Positive kernels for the spin-1 chain with Ising couplings (1/2)^(r − 1), short-range XX bonds, single-ion anisotropy and short-range Ising bonds

Each site n ∈ ℤ has a spin Sₙ of length 1 (ħ = 1), and

H = Σₙ Σᵣ J(r) SᶻₙSᶻₙ₊ᵣ + Σₙ [SˣₙSˣₙ₊₁ + SʸₙSʸₙ₊₁ − 0.5 (Sᶻₙ)² + 0.5 SᶻₙSᶻₙ₊₁],

with J(r) = (1/2)^(r − 1) for every r ≥ 1. Bound the ground-state energy per site, e, with no cut-off on the range.

Bounds are rounded outwards (lower ones down, upper ones up), and each term of a lower bound is rounded down. Gaps and percentages come from the printed numbers.

For a block of ℓ adjacent spins with total spin T, let Q(ℓ) = (Tᶻ)² ≥ 0. Summed over positions, it holds each pair at distance r < ℓ with weight 2(ℓ − r), and each (Sᶻₙ)² with weight ℓ. Since J = 1, 1/2, 1/4, 1/8, 1/16, 1/32, … is convex, the numbers a(ℓ) = [J(ℓ − 1) − 2J(ℓ) + J(ℓ + 1)]/2 are positive: a(4) = 1/32, a(5) = 1/64, a(6) = 1/128, a(7) = 1/256, …. Per site, the sum of a(ℓ)Q(ℓ) over ℓ ≥ 4 is ½G(0) (Sᶻₙ)² + Σᵣ G(r) SᶻₙSᶻₙ₊ᵣ, where G equals J for r ≥ 3 and continues inwards along a straight line, G(2) = 3/8, G(1) = 1/2 and G(0) = 5/8. G is called a positive kernel because this operator is nonnegative.

Taking that operator out of H leaves J − G = 1/2 at r = 1 and 1/8 at r = 2, the short-range terms, and the self-energy −(5/16) (Sᶻₙ)². This is the sum of the translates of

K = (1/2) (Sᶻ₁Sᶻ₂ + Sᶻ₂Sᶻ₃ + Sˣ₁Sˣ₂ + Sʸ₁Sʸ₂ + Sˣ₂Sˣ₃ + Sʸ₂Sʸ₃) + (1/8) Sᶻ₁Sᶻ₃ − (13/48) [(Sᶻ₁)² + (Sᶻ₂)² + (Sᶻ₃)²],

and so at least K's lowest level per site. The sectors of K begin at −1.946 for total Sᶻ = 0 (7 states), −2.07141 for ±1 (6), −0.961 for ±2 (3) and 0.3125 for ±3 (1). So e ≥ −2.0715.

A matrix-product state of bond dimension 24, with blocks of over 49 spins bounded piecewise by Cauchy–Schwarz, gives e ≤ −1.934. It has ⟨Q(4)⟩ = 0.22, ⟨Q(5)⟩ = 0.82, ⟨Q(6)⟩ = 0.22, ⟨Q(7)⟩ = 0.82 and ⟨Q(12)⟩ = 0.22. Its Σ a(ℓ)⟨Q(ℓ)⟩ over 4 ≤ ℓ ≤ 49 is 0.026, which is 19% of the gap from −1.934 down to −2.0715.

Using only blocks with ℓ ≥ 6 gives G(0), …, G(4) ≈ 0.2188, 0.1875, 0.15625, 0.1250, 0.0938, so J − G ≈ 0.8125, 0.3438, 0.1250, 0.0312. Sharing each remaining term unevenly among its copies on five spins gives

K = 0.22 Sᶻ₁Sᶻ₂ + 0.43625 Sᶻ₂Sᶻ₃ + 0.43625 Sᶻ₃Sᶻ₄ + 0.22 Sᶻ₄Sᶻ₅ + 0.16 Sᶻ₁Sᶻ₃ + 0.0238 Sᶻ₂Sᶻ₄ + 0.16 Sᶻ₃Sᶻ₅ + 0.0625 Sᶻ₁Sᶻ₄ + 0.0625 Sᶻ₂Sᶻ₅ + 0.0312 Sᶻ₁Sᶻ₅ + 0.2 (Sˣ₁Sˣ₂ + Sʸ₁Sʸ₂) + 0.3 (Sˣ₂Sˣ₃ + Sʸ₂Sʸ₃) + 0.3 (Sˣ₃Sˣ₄ + Sʸ₃Sʸ₄) + 0.2 (Sˣ₄Sˣ₅ + Sʸ₄Sʸ₅) − 0.02 (Sᶻ₁)² − 0.22 (Sᶻ₂)² − 0.1294 (Sᶻ₃)² − 0.22 (Sᶻ₄)² − 0.02 (Sᶻ₅)².

The lowest sectors of K begin at −1.965 for total Sᶻ = 0, −1.96911 for ±1, −1.610 for ±2 and −1.340 for ±3. So e ≥ −1.9692 − 0.0002 (rounding of the couplings) = −1.9694.

Below, couplings that fit in a cluster are bounded by minimizing over density matrices with equal left and right marginals. The longer ones are each set to their least value, −J(r), or absorbed in a kernel that equals J at those distances. It is the straight line, or an optimized one that may hold any squares of weighted sums of 25 adjacent spins. A gap is the distance to −1.934 as a fraction of that bound's depth below the infinite-temperature energy of −1/3.

spins | ΣJ beyond the cluster | bond by bond | gap | straight line | gap | optimized | gap | its time
3 | 0.50 | −2.50001 | 35% | −2.044 | 6.9% | −2.026 | 5.7% | 0.1 s
4 | 0.25 | −2.341 | 25% | −2.041 | 6.7% | −2.022 | 5.5% | 0.2 s
5 | 0.13 | −2.063 | 8.1% | −1.968 | 2.1% | −1.964 | 1.9% | 0.5 s

Altogether −1.964 ≤ e ≤ −1.934. The lower bound comes from the table's optimized entry for five spins, by a separate certificate that is not printed. On five spins the optimized kernel leaves a gap of 0.030, 4.3 times smaller than the 0.129 from bounding far bonds one by one. The kernels there, and the uncertified means of SᶻₙSᶻₙ₊ᵣ, are:

r | J | straight-line G | optimized G | mean with the optimized G | in the trial state
0 | – | 0.219 | 0.194 | – | –
1 | 1.0 | 0.188 | 0.177 | −0.695 | −0.748
2 | 0.50 | 0.156 | 0.152 | 0.567 | 0.638
3 | 0.25 | 0.125 | 0.123 | −0.564 | −0.618
4 | 0.13 | 0.094 | 0.093 | 0.607 | 0.606